Slowest relaxation of collisions that conserve two charges

N particles react by
A + C ⇌ 2B, k = 2 forward, 3 back
A + E ⇌ B + D, k = 1 forward, 2 back
B + E ⇌ C + D, k = 3 forward, 4 back
at rates k·nn′/N, or k·n(n − 1)/N for like reactants. Bound the master equation's least nonzero decay rate Δ, over all compositions, as N → ∞.

All bounds are rounded outwards (lower ones down, upper ones up). The percentage width comes from the printed bounds.

Write dp/dt = −Hp/N. Detailed balance holds at A:B:C:D:E = 2:2:3:1:2, so H is similar to a sum of positive terms hᵢⱼ, one for each pair of particles. It conserves n(B) + 2n(C) − n(D) and n(B) + 2n(C) + n(E). Two particles: H = [[2,−6], [−2,6]] on AC,BB; H = [[1,−2], [−1,2]] on AE,BD; H = [[3,−4], [−3,4]] on BE,CD; and H = 0 on any other pair. So a pair term has norm 8.

Upper bounds. The fractions obey a′ = −2ac − ae + 3b² + 2bd, b′ = 4ac + ae − 6b² − 2bd − 3be + 4cd, c′ = −2ac + 3b² + 3be − 4cd, d′ = ae − 2bd + 3be − 4cd, e′ = −ae + 2bd − 3be + 4cd. Near an equilibrium, linear observables are eigenfunctions up to an error of order 1/√N, so each nonzero eigenvalue x of the linearized dynamics is at least Δ. Among the species present, its matrix is minus the Jacobian. For absent species it is instead minus the rate matrix of one such particle in that background, which counts as lost when a reaction leaves two of them. A search for equilibria with low x gave these examples. By composition A:B:C:D:E,
1:0:0:0:0 has [[0,0,0,0,0], [0,0,0,0,0], [0,0,2,0,0], [0,0,0,0,0], [0,0,0,0,1]], x³(x − 1)(x − 2) = 0, so Δ ≤ 1.
0:0:0:0:1 has [[1,0,0,0,0], [0,3,0,0,0], [0,0,0,0,0], [0,0,0,0,0], [0,0,0,0,0]], x³(x − 1)(x − 3) = 0, so Δ ≤ 1.
12:0:0:1:0 has [[0,0,0,0,0], [0,2,0,0,−12], [0,0,28,0,0], [0,0,0,0,0], [0,−2,0,0,12]]/13, x³(13x − 14)(13x − 28) = 0, so Δ ≤ 14/13.
0:0:1:0:4 has [[6,0,0,0,0], [0,12,0,−4,0], [0,0,0,0,0], [0,−12,0,4,0], [0,0,0,0,0]]/5, x³(5x − 6)(5x − 16) = 0, so Δ ≤ 6/5.
0:0:0:1:3 has [[3,−2,0,0,0], [−3,11,−4,0,0], [0,−9,4,0,0], [0,0,0,0,0], [0,0,0,0,0]]/4, x³(16x² − 72x + 47) = 0, so Δ ≤ (9 − √34)/4 ≤ 0.7923.
8:4:3:24:24 has [[30,−72,16,−8,8], [−36,168,−128,−4,4], [6,−96,112,12,−12], [−24,−24,96,20,−20], [24,24,−96,−20,20]]/63, x³(3969x² − 22050x + 21760) = 0, so Δ ≤ 1.284.

Lower bounds. H² sums products of pair terms that coincide (≥ 0), share one particle (T) or are disjoint (R ≥ 0). If T + tR ≥ κH for n particles and some fixed t, averaging over the n-subsets of N particles gives T + tR(n − 3)/(N − 3) ≥ κH(N − 2)/(n − 2). For large N the left side is at most H², so Δ ≥ κ/(n − 2). For n = 3, κ is the least generalized eigenvalue away from the zero mode. On the classes of connected states on which H acts, leaving out repeated spectra:
AAC,ABB: H = [[4,−6], [−4,6]], T = [[8,−12], [−8,12]], κ = 2
AAE,ABD: H = [[2,−2], [−2,2]], T = [[2,−2], [−2,2]], κ = 1
ABC,BBB: H = [[2,−18], [−2,18]], T = [[24,−216], [−24,216]], κ = 12
ABE,ACD,BBD: H = [[4,−4,−4], [−3,6,−6], [−1,−2,10]], T = [[8,−4,−20], [−3,16,−36], [−5,−12,56]], 3κ² − 22κ + 29 = 0, κ = (11 − √34)/3
ACE,BBE,BCD: H = [[3,−6,−2], [−2,12,−4], [−1,−6,6]], T = [[4,−30,12], [−10,90,−40], [6,−60,28]], 4κ² − 33κ + 10 = 0, κ = (33 − √929)/8
AEE,BDE,CDD: H = [[2,−2,0], [−2,5,−8], [0,−3,8]], T = [[2,−8,16], [−8,26,−48], [6,−18,32]], κ² − 5κ − 2 = 0, κ = (5 − √33)/2
BCE,CCD: H = [[3,−8], [−3,8]], T = [[12,−32], [−12,32]], κ = 4
BEE,CDE: H = [[6,−4], [−6,4]], T = [[18,−12], [−18,12]], κ = 3
That proves nothing.
For n = 4, t = 1, κ is the least generalized eigenvalue away from the zero mode. On the worst classes of connected states on which H acts, leaving out repeated spectra:
AAAC,AABB: H = [[6,−6], [−6,6]], T + R = [[24,−24], [−24,24]], κ = 4
AAAE,AABD: H = [[3,−2], [−3,2]], T + R = [[6,−4], [−6,4]], κ = 2
AABE,AACD,ABBD: H = [[5,−4,−4], [−3,8,−6], [−2,−4,10]], T + R = [[18,−8,−24], [−6,40,−48], [−12,−32,72]], 7κ² − 74κ + 168 = 0, κ = (37 − √193)/7
AACE,ABBE,ABCD,BBBD: H = [[6,−6,−2,0], [−4,13,−4,−6], [−2,−6,8,−18], [0,−1,−2,24]], T + R = [[26,−54,2,72], [−36,130,−36,−132], [2,−54,78,−396], [8,−22,−44,456]], 35κ³ − 1109κ² + 9260κ − 17180 = 0, κ = 2.597
AADE,ABDD: H = [[2,−4], [−2,4]], T + R = [[6,−12], [−6,12]], κ = 3
AAEE,ABDE,ACDD,BBDD: H = [[4,−2,0,0], [−4,6,−8,−8], [0,−3,10,−6], [0,−1,−2,14]], T + R = [[12,−14,16,16], [−28,46,−56,−88], [12,−21,64,−72], [4,−11,−24,144]], 2κ³ − 38κ² + 197κ − 191 = 0, κ = 1.252
ABEE,ACDE,BBDE,BCDD: H = [[8,−4,−4,0], [−6,7,−6,−4], [−2,−2,16,−8], [0,−1,−6,12]], T + R = [[48,−24,−60,48], [−36,42,−42,−16], [−30,−14,222,−160], [18,−4,−120,128]], (κ − 6)(11κ² − 210κ + 635) = 0, κ = 3.767
ACCE,BBCE,BCCD: H = [[5,−6,−2], [−4,12,−8], [−1,−6,10]], T + R = [[16,−42,24], [−28,126,−112], [12,−84,88]], 6κ² − 81κ + 140 = 0, κ = (81 − √3201)/12
ACEE,BBEE,BCDE,CCDD: H = [[4,−6,−2,0], [−2,18,−4,0], [−2,−12,9,−16], [0,0,−3,16]], T + R = [[10,−60,4,32], [−20,252,−76,64], [4,−228,126,−288], [6,36,−54,192]], 5κ³ − 139κ² + 968κ − 708 = 0, κ = 0.8266
ADEE,BDDE,CDDD: H = [[2,−4,0], [−2,7,−12], [0,−3,12]], T + R = [[6,−24,48], [−12,60,−144], [6,−36,96]], κ² − 11κ + 12 = 0, κ = (11 − √73)/2
AEEE,BDEE,CDDE: H = [[3,−2,0], [−3,8,−8], [0,−6,8]], T + R = [[6,−16,16], [−24,70,−72], [18,−54,56]], κ² − 9κ + 2 = 0, κ = (9 − √73)/2
So Δ ≥ 0.113.

Lower bounds on Δ as n grows. Knabe's version uses only the n-particle gap ε and the pair term's norm, and the other columns are κ/(n − 2):
n | largest matrix | gap ε of H ≥ | Knabe (ε − 8)/(n − 2) | t = 0 | t = 1 | t = 100 | seconds
3 | 3 | 3.227 | none | fails (≈ −0.37) | fails (≈ −0.37) | fails (≈ −0.37) | 0.03
4 | 4 | 3.821 | none | 0.113 | 0.113 | 0.113 | 0.1
5 | 6 | 4.553 | none | 1/3 | 1/3 | 1/3 | 0.2
7 | 9 | 6.212 | none | 0.530 | 0.530 | 0.530 | 0.4
10 | 16 | 8.562 | 0.0702 | 5/8 | 5/8 | 5/8 | 1
15 | 31 | 12.56 | 0.350 | 0.688 | 0.688 | 0.688 | 3

So 0.688 ≤ Δ ≤ 0.7923, a width of 13% of the upper bound. A worst state (uncertified) at n = 15, t = 100 has mean composition 5:<1:2:23:70%, against 0:0:0:25:75% for the best equilibrium above.